The spinless Salpeter equation for two quarks of mass 1.6 GeV in a string-breaking potential

In the continuum in three dimensions (ħ = c = 1, r in GeV⁻¹), H = 2√(p² + 2.56) + V(r), with V = −0.5/r + 2(1 − e^(−0.1r)). Bound the lowest level E for ℓ = 0, 1 and 2. Gaps are relative to the binding energy below 5.2.

Bounds are rounded outwards (lower ones down, upper ones up). Gaps and other percentages come from the printed numbers.

Two local substitutes for the root give lower bounds. One is Herbst's inequality, which in the sector ℓ is |p| ≥ C/r with C = 2Γ(ℓ/2 + 1)²/Γ(ℓ/2 + ½)². It's applied after √(p² + 2.56) ≥ s|p| + 1.6√(1 − s²) for any s in [0, 1]. The other uses that the square root is operator monotone: for any φ(r), 2.56 + p² ≥ M = 2.56 + φ′ + (2ℓ + 2)φ/r − φ², so H ≥ V + 2√M if M ≥ 0. From above, the root lies below each tangent (2.56 + p² + μ²)/(2μ), which gives a Schrödinger operator, and Ritz's method can take it exactly in momentum space. All bounds are proved in interval arithmetic. Brackets show the gap to the best bound on the other side.

For ℓ = 0, where the binding energy is about 1.73 (uncertified):
- With C = 2/π and s = 0.48, V + 0.96C/r ≥ 0.292, with its minimum at r ≈ 0.77, and the mass adds about 2.807, so E ≥ 3.09 (22%).
- φ = 0.5/r gives M = 0.25/r² + 2.56 and E ≥ 2.87 (35%), tightest at r ≈ 0.48.
- φ = 0.23/r + 1.08r/(1 + r) gives M = 0.1771/r² + 2.56 + 2.7432/(1 + r) − 1.08r/(1 + r)² − 1.1664r²/(1 + r)² and E ≥ 3.435 (2.3%), tightest at r ≈ 0.37 and 2.0.
- φ = 0.067/r + 1.158r/(1 + r) + 0.5e^(−2r) gives M = 0.062511/r² + 2.56 + 3.318828/(1 + r) − 1.158r/(1 + r)² − 1.340964r²/(1 + r)² + 0.933e^(−2r)/r − e^(−2r) − 1.158r e^(−2r)/(1 + r) − 0.25e^(−4r) and E ≥ 3.459 (0.91%), tightest at r ≈ 0.57 and 2.4.
- The best φ solves a Klein–Gordon problem: a validated node count shows 2.56 + p² ≥ max(3.4667 − V, 0)²/4, so E ≥ 3.4667 (0.47%).
- The nonrelativistic tangent μ = 1.6 adds 3.2 to the level of p²/1.6 + V, at most 0.31550, so E ≤ 3.5155 (2.8%).
- The tangent μ = 1.78 adds about 3.21820 to the level of p²/1.78 + V, at most 0.27992, so E ≤ 3.4982 (1.8%).
- The radial function e^(−0.86r) has ⟨V⟩ ≈ −0.11811 and ⟨p²⟩ = 0.7396, so Jensen's inequality would put its kinetic term below 3.63297. Its momentum density, ∝ p²/(p² + 0.7396)⁴, gives about 3.59608, so E ≤ 3.4780 (0.65%).
- Polynomials of 4, 6 and 8 terms times e^(−2.5r) give E ≤ 3.4987, 3.4762 and 3.4748 (1.3 s).
So 3.4667 ≤ E ≤ 3.4748, a gap of 0.47%. The last Ritz step gained 17% of that.

For ℓ = 1, where the binding energy is about 1.32 (uncertified):
- With C = π/2 and s = 0.41, V + 0.82C/r ≥ 0.753, with its minimum at r ≈ 2.2, and the mass adds about 2.919, so E ≥ 3.67 (16%).
- φ = 1.5/r gives M = 2.25/r² + 2.56 and E ≥ 3.64 (18%), tightest at r ≈ 2.1.
- φ = 0.09/r + 1.16r/(2 + r) gives M = 0.2619/r² + 2.56 + 5.5912/(2 + r) − 1.16r/(2 + r)² − 1.3456r²/(2 + r)² and E ≥ 3.863 (0.96%), tightest at r ≈ 3.2.
- φ = 0.14/r + 1.28r/(2 + r) − 0.1277r e^(−0.5r) gives M = 0.4004/r² + 2.56 + 6.0416/(2 + r) − 0.602744e^(−0.5r) + 0.06385r e^(−0.5r) − 1.28r/(2 + r)² − 1.6384r²/(2 + r)² + 0.326912r²e^(−0.5r)/(2 + r) − 0.01630729r²e^(−r) and E ≥ 3.8735 (0.16%), tightest at r ≈ 1.4 and 3.7.
- The best φ gives E ≥ 3.87507 (0.043%).
- The nonrelativistic tangent μ = 1.6 adds 3.2 to the level of p²/1.6 + V, at most 0.699638, so E ≤ 3.89964 (1.9%).
- The tangent μ = 1.77 adds about 3.216328 to the level of p²/1.77 + V, at most 0.667662, so E ≤ 3.88399 (0.68%).
- The radial function r e^(−0.78r) has ⟨V⟩ ≈ 0.339072 and ⟨p²⟩ = 0.6084, so Jensen's inequality would put its kinetic term below 3.560000. Its momentum density, ∝ p⁴/(p² + 0.6084)⁶, gives about 3.544483, so E ≤ 3.88356 (0.64%).
- Polynomials of 4, 6 and 8 terms times r e^(−1.5r) give E ≤ 3.8758173, 3.8756338 and 3.8756337 (1.8 s).
So 3.87507 ≤ E ≤ 3.8756337, a gap of 0.043%. The last Ritz step gained under 0.1% of that.

For ℓ = 2, where the binding energy is about 1.08 (uncertified):
- With C = 8/π and s = 0.43, V + 0.86C/r ≥ 1.073, with its minimum at r ≈ 3.5, and the mass adds about 2.889, so E ≥ 3.96 (15%).
- φ = 2.5/r gives M = 6.25/r² + 2.56 and E ≥ 3.95 (15%), tightest at r ≈ 3.4.
- φ = 0.31/r + 1.07r/√(25 + r²) gives M = 1.4539/r² + 2.56 + 6.8266/√(25 + r²) − 1.1449r²/(25 + r²) − 1.07r²/(25 + r²)^(3/2) and E ≥ 4.1133 (0.32%), tightest at r ≈ 2.3 and 5.0.
- φ = 0.05/r + 1.132r/√(25 + r²) + 0.367r e^(−r) gives M = 0.2475/r² + 2.56 + 7.8108/√(25 + r²) − 1.281424r²/(25 + r²) − 1.132r²/(25 + r²)^(3/2) + 2.5323e^(−r) − 0.367r e^(−r) − 0.830888r²e^(−r)/√(25 + r²) − 0.134689r²e^(−2r) and E ≥ 4.1150 (0.16%), tightest at r ≈ 2.9 and 5.5.
- The best φ gives E ≥ 4.11644 (0.027%).
- The nonrelativistic tangent μ = 1.6 adds 3.2 to the level of p²/1.6 + V, at most 0.941033, so E ≤ 4.14104 (2.3%).
- The tangent μ = 1.78 adds about 3.218202 to the level of p²/1.78 + V, at most 0.904923, so E ≤ 4.12313 (0.62%).
- The radial function r² e^(−0.8r) has ⟨V⟩ ≈ 0.558306 and ⟨p²⟩ = 0.64, so Jensen's inequality would put its kinetic term below 3.577709. Its momentum density, ∝ p⁶/(p² + 0.64)⁸, gives about 3.566171, so E ≤ 4.12448 (0.74%).
- Polynomials of 4, 6 and 8 terms times r² e^(−1.5r) give E ≤ 4.1174445, 4.1167344 and 4.1167343 (1.9 s).
So 4.11644 ≤ E ≤ 4.1167343, a gap of 0.027%. The last Ritz step gained under 0.1% of that.

The step from ℓ = 0 to ℓ = 1 is therefore between 0.4002 and 0.4090 GeV.